Replacing the long-range repulsion in a 10-dot piece of the triangular lattice by a short-range lower bound

The dots, with one orbital each, lie on a triangular grid:

 1   2       3   4
   5   6   7       8
 9  10

The 13 nearest-neighbour bonds are 1–2, 3–4, 5–6–7, 9–10, 1–5, 2–5, 2–6, 3–7, 4–8, 5–9, 5–10 and 6–10. The Hamiltonian is H = −t Σ hᵢⱼ + U Σ nᵢ↑nᵢ↓ + Σ Vᵢⱼnᵢnⱼ, where hᵢⱼ = Σσ (c†ᵢσ cⱼσ + h.c.) hops along a bond. Here t = 1 and U = 4, so energies are in units of t. The last sum has each pair of dots once. At r spacings apart, Vᵢⱼ is 1.6/r rounded to 0.01.

E₀ is the lowest energy of this finite extended Hubbard model with three electrons. How much of the repulsion can a short-range model keep, while staying below it as an operator?

Bounds are rounded outwards (lower ones down, upper ones up), and the uniform repulsion W is rounded down. Errors come from the printed numbers.

Up to one-body terms the repulsion is ½Σᵢⱼ Vᵢⱼnᵢnⱼ, with Vᵢᵢ = U. Some of its rows are:
dot 1: 4.00, 1.60, 0.53, 0.40, 1.60, 0.92, 0.60, 0.35, 0.92, 0.80
dot 2: 1.60, 4.00, 0.80, 0.53, 1.60, 1.60, 0.92, 0.44, 0.80, 0.92
dot 3: 0.53, 0.80, 4.00, 1.60, 0.60, 0.92, 1.60, 0.92, 0.46, 0.60
dot 4: 0.40, 0.53, 1.60, 4.00, 0.44, 0.60, 0.92, 1.60, 0.37, 0.46
dot 5: 1.60, 1.60, 0.60, 0.44, 4.00, 1.60, 0.80, 0.40, 1.60, 1.60
dot 6: 0.92, 1.60, 0.92, 0.60, 1.60, 4.00, 1.60, 0.53, 0.92, 1.60
dot 7: 0.60, 0.92, 1.60, 0.92, 0.80, 1.60, 4.00, 0.80, 0.60, 0.92
dot 8: 0.35, 0.44, 0.92, 1.60, 0.40, 0.53, 0.80, 4.00, 0.35, 0.44

Put xᵢ = nᵢ − ρᵢ, with ρ = (0.23, 0.31, 0.23, 0.46, 0.52, 0.35, 0.09, 0.26, 0.22, 0.33) rounded from the density of H's numerical ground state and adjusted so that Σxᵢ = 0; all eigenvalues below are on such neutral vectors. If V − W is positive semidefinite on them, dropping ½x·(V − W)x can only lower the energy. This is Onsager's argument, and it leaves the repulsion W and a one-body potential. The simpler model's ground state, tried in the full H, also gives an upper bound. A uniform on-site W can be as large as V's least eigenvalue, 1.809, whose charge pattern is (0.22, −0.29, 0.26, −0.16, −0.29, 0.63, −0.41, 0.09, 0.20, −0.25). With W = 1.8, the dropped term's mean in H's numerical ground state is spread over V's eigenvectors as follows.

eigenvalue v | ⟨x²⟩ along it | ½(v − 1.8)⟨x²⟩
1.809 | 0.2877 | 0.001
2.029 | 0.3398 | 0.039
2.085 | 0.3811 | 0.054
2.278 | 0.2608 | 0.062
2.509 | 0.2221 | 0.079
2.965 | 0.2493 | 0.145
3.864 | 0.1980 | 0.204
3.908 | 0.2024 | 0.213
6.197 | 0.0251 | 0.055

A small semidefinite program then chooses, for each of three ranges, a W that is positive semidefinite on neutral vectors and makes that mean nearly least, and V − W ⪰ 0 is checked exactly after rounding. The longest-ranged W is not shown. The table has each entry where some W isn't 0.

dot or pair | V | W on-site | W up to one bond
1 | 4.00 | 2.19 | 3.09
2 | 4.00 | 2.07 | 3.03
3 | 4.00 | 2.11 | 2.42
4 | 4.00 | 1.65 | 3.09
5 | 4.00 | 1.97 | 3.10
6 | 4.00 | 1.36 | 2.77
7 | 4.00 | 1.36 | 2.71
8 | 4.00 | 2.67 | 3.37
9 | 4.00 | 2.16 | 3.04
10 | 4.00 | 2.16 | 2.96
1–2 | 1.60 | 0 | 0.80
1–5 | 1.60 | 0 | 0.76
2–5 | 1.60 | 0 | 0.72
2–6 | 1.60 | 0 | 0.53
3–4 | 1.60 | 0 | 0.47
3–7 | 1.60 | 0 | 0.40
4–8 | 1.60 | 0 | 0.87
5–6 | 1.60 | 0 | 0.60
5–9 | 1.60 | 0 | 0.73
5–10 | 1.60 | 0 | 0.67
6–7 | 1.60 | 0 | 0.60
6–10 | 1.60 | 0 | 0.58
9–10 | 1.60 | 0 | 0.75

Each interacting model's energy is certified by Cholesky factorization in every spin sector, in about 0.03 s. The best determinant found gives −5.167, which is 0.126 above the last row's upper bound. Errors are measured from that bound, as shares of this correlation energy.

W | largest eigenvalue of V − W | dropped term's mean in H's state | Σ⟨nᵢ↑nᵢ↓⟩ in the simpler model | E₀ ≥ | E₀ ≤ | lower bound's error
none (Hartree) | 6.20 | 2.803 | 0.18 | −8.331 | −4.944 | 2411%
uniform on-site | 4.40 | 0.852 | 0.12 | −6.198 | −5.232 | 718%
on-site | 4.18 | 0.664 | 0.12 | −6.029 | −5.191 | 584%
up to one bond | 1.89 | 0.112 | 0.11 | −5.409 | −5.289 | 92%
up to two bonds | 0.37 | 0.051 | 0.11 | −5.345 | −5.292 | 41%
all of V | 0.00 | 0.000 | 0.11 | −5.294 | −5.293 | –

Cutting V off in the fluctuations x, while keeping the one-body potential, isn't safe. Taking U alone or U and the bonds' Vᵢⱼ as W leaves least eigenvalues of −2.19 and −1.87 in V − W, and gives energies of about −3.795 and −5.075, both above E₀.